The ground-state spin of Fe₇Cu₄ as an 11-site fragment of the face-centred cubic lattice

Sites 1, 2, 3, 9 are Cu²⁺ (s = 1/2); sites 4…8, 10, 11 are Fe³⁺ (s = 5/2). H = Σ J Sᵢ·Sⱼ over 22 bonds (model values, cm⁻¹):
J = 40 on 3–4, 3–5, 3–10, 7–9, 8–9, 9–11
J = 30 on 4–10, 5–10, 7–11, 8–11
J = 20 on 1–4, 1–6, 1–7, 2–5, 2–6, 2–8, 4–6, 5–6, 6–7, 6–8, 6–10, 6–11
Without diagonalizing, which total spin from 1/2 to 39/2 has the least energy E(S)? M is the total Sᶻ.

Bounds are rounded outwards (lower ones down, upper ones up). Differences and the percentage come from the printed bounds.

Lieb–Mattis fails on the loop 1–4–6–1, with its 3 antiferromagnetic bonds. A best collinear state turns 4, 5, 7, 8 down and frustrates 1–6, 2–6, 3–10, 6–10, 6–11, 9–11, for an energy −1950 + 2×400 = −1150 and |M| = 1/2.

S(A) sums the spins on the sites A, and a ⊗ b → c gives the sizes of two spins and of their sum. In a coupled state Sᵢ acts as gᵢS(A) (projection theorem), with g = 1 at first. Joining A to B adds the energy K times the product S(A)·S(B), where K = Σ J gᵢgⱼ over the bonds between them:
  Align S(1,2,6) to 7/2: g = 1/7 for s = 1/2 and 5/7 for s = 5/2, inner bonds 2×20×1.25 = 50.
  Align S(3,10) to 3: g = 1/6 for s = 1/2 and 5/6 for s = 5/2, inner bonds 40×1.25 = 50.
  Align S(4,5) to 5: g = 1/2.
  Align S(7,8) to 5: g = 1/2.
  Align S(9,11) to 3: g = 1/6 for s = 1/2 and 5/6 for s = 5/2, inner bonds 40×1.25 = 50.
  S(7,8) with S(9,11), 5 ⊗ 3 → 2: product (6 − 30 − 12)/2 = −18, K = 2×40×(1/6)×(1/2) + 2×30×(1/2)×(5/6) = 95/3, energy −570; g scales by (30 − 18)/6 = 2 and −1.
  S(3,10) with S(4,5), 3 ⊗ 5 → 2: product (6 − 12 − 30)/2 = −18, K = 2×40×(1/6)×(1/2) + 2×30×(1/2)×(5/6) = 95/3, energy −570; g scales by (12 − 18)/6 = −1 and 2.
  S(3,4,5,10) with S(7,8,9,11), 2 ⊗ 2 → 4: product (20 − 6 − 6)/2 = 4, K = 0, energy 0; g scales by 1/2 and 1/2.
  S(1,2,6) with S(3,4,5,7…11), 7/2 ⊗ 4 → 1/2: product (0.75 − 15.75 − 20)/2 = −17.5, K = 4×20×(1/7)×(1/2) + 4×20×(1/2)×(5/7) + 2×20×(−5/12)×(5/7) = 470/21, energy −1175/3.
So min E ≤ 3×50 − 2×570 − 1175/3 = −4145/3, with S = 1/2. A matrix-product state certifies E(1/2) ≤ −1391.9. Any sector with a lower bound above that is out.

Split H − 130M into solvable pieces, whose minima add up to a lower bound. M′ is a piece's own M:
  8 S₁·S₄ − 24M′ is least at 1/2 ⊗ 5/2 → 2: 8×(−1.75) − 24×2 = −62; likewise S₁·S₇, S₂·S₅ and S₂·S₈
  14 S₃·S(4,5) is least at 1/2 ⊗ 5 → 9/2: 14×(−3) = −42; likewise S₉·S(7,8)
  6 S₄·S(1,3) − 15M′ is least at 5/2 ⊗ 1 → 3/2: 6×(−3.5) − 15×(3/2) = −43.5; likewise S₅·S(2,3), S₇·S(1,9) and S₈·S(2,9)
  4 S₆·S(1,2,4,8) − 17M′ is least at 5/2 ⊗ 6 → 7/2: 4×(−17.5) − 17×(7/2) = −129.5; likewise S₆·S(1,2,5,7)
  3 S(1,4,6)² − 9M′ is least at spin 1/2: 3×0.75 − 9×(1/2) = −2.25; likewise S(1,6,7)², S(2,5,6)² and S(2,6,8)²
  10 S(3,4,10)² − 50M′ is least at spin 3/2: 10×3.75 − 50×(3/2) = −37.5; likewise S(3,5,10)², S(7,9,11)² and S(8,9,11)²
  5 S(4,6,10)² − 15M′ is least at spin 1/2: 5×0.75 − 15×(1/2) = −3.75; likewise S(5,6,10)², S(6,7,11)² and S(6,8,11)²
Bonds in several pieces get their full J: 8 + 2×6 = 20 on 1–4; 2×6 + 2×4 = 20 on 1–6; 20 + 14 + 6 = 40 on 3–4; 2×20 = 40 on 3–10; 10 + 6 + 4 = 20 on 4–6; 20 + 10 = 30 on 4–10; 2×10 = 20 on 6–10 (and bonds equivalent by symmetry). The pieces' fields total 2×24 + 2×17 + 2×15 + 2×9 = 130 on 1, 2; 2×50 + 2×15 = 130 on 3, 9, 10, 11; 50 + 24 + 17 + 2×15 + 9 = 130 on 4, 5, 7, 8; 2×17 + 4×15 + 4×9 = 130 on 6. Subtract the squares' s(s+1) terms, 1474. The sum is −4×62 − 2×42 − 4×43.5 − 2×129.5 − 4×2.25 − 4×37.5 − 4×3.75 − 1474 = −2413, so at M = S, E(S) ≥ −2413 + 130S. That reaches −1391.9 at S ≈ 7.85, and excludes S ≥ 17/2.

A moment bound minimizes ⟨H⟩ requiring only ⟨O†O⟩ ≥ 0 for spin polynomials O of a given degree (at degree 3, scalars and vectors on connected sites), and that S² acts as S(S+1) in the moments used. Optimality adds two facts about a sector's lowest state: ⟨[H, Sᵢ·Sⱼ×Sₖ]⟩ = 0, and ⟨[O, [H, O]]⟩ ≥ 0 for O = Σ c Sᵢ·Sⱼ. Certified bounds on E(S) (costs are for S = 1/2), with a dash where one wasn't run:
S | multiplets | degree 1 (20 moments, <0.1 s) ≥ | degree 2 (392, 0.4 s) ≥ | + optimality (392, 0.6 s) ≥ | + degree 3 (2569, 11 s) ≥ | trial ≤
1/2 | 15,812 | −1723.9 | −1392.9 | −1392.5 | −1392.0 | −1391.9
3/2 | 29,768 | −1722.6 | −1385.7 | −1384.5 | −1379.4 | −1379.0
5/2 | 40,332 | −1708.2 | −1362.8 | – | – | –
7/2 | 46,573 | −1680.8 | −1325.8 | – | – | –
9/2 | 48,310 | −1640.2 | −1274.7 | – | – | –
11/2 | 46,047 | −1586.3 | −1209.2 | – | – | –
13/2 | 40,768 | −1518.8 | −1129.1 | – | – | –
15/2 | 33,697 | −1437.7 | −1034.4 | – | – | –
The spins not listed are already excluded.

Degree 1 removes none; degree 2 removes S = 3/2 to 15/2. E(1/2) is enclosed to 0.1 cm⁻¹ (0.0072% of 1391.9). So the ground state has S = 1/2, as the collinear state suggests. The lowest level of another spin lies between −1379.4 + 1391.9 = 12.5 and −1379 + 1392 = 13 cm⁻¹ higher.

Uncertified, symmetrized ⟨Sᵢ·Sⱼ⟩ at S = 1/2 in the last relaxation (trial state in brackets), for one bond of each symmetry class: −1.39 (−1.39) on 1–4, 1.22 (1.22) on 1–6, −1.48 (−1.48) on 3–4, 1.24 (1.24) on 3–10, −6.46 (−6.46) on 4–6, −7.48 (−7.47) on 4–10, 5.54 (5.54) on 6–10.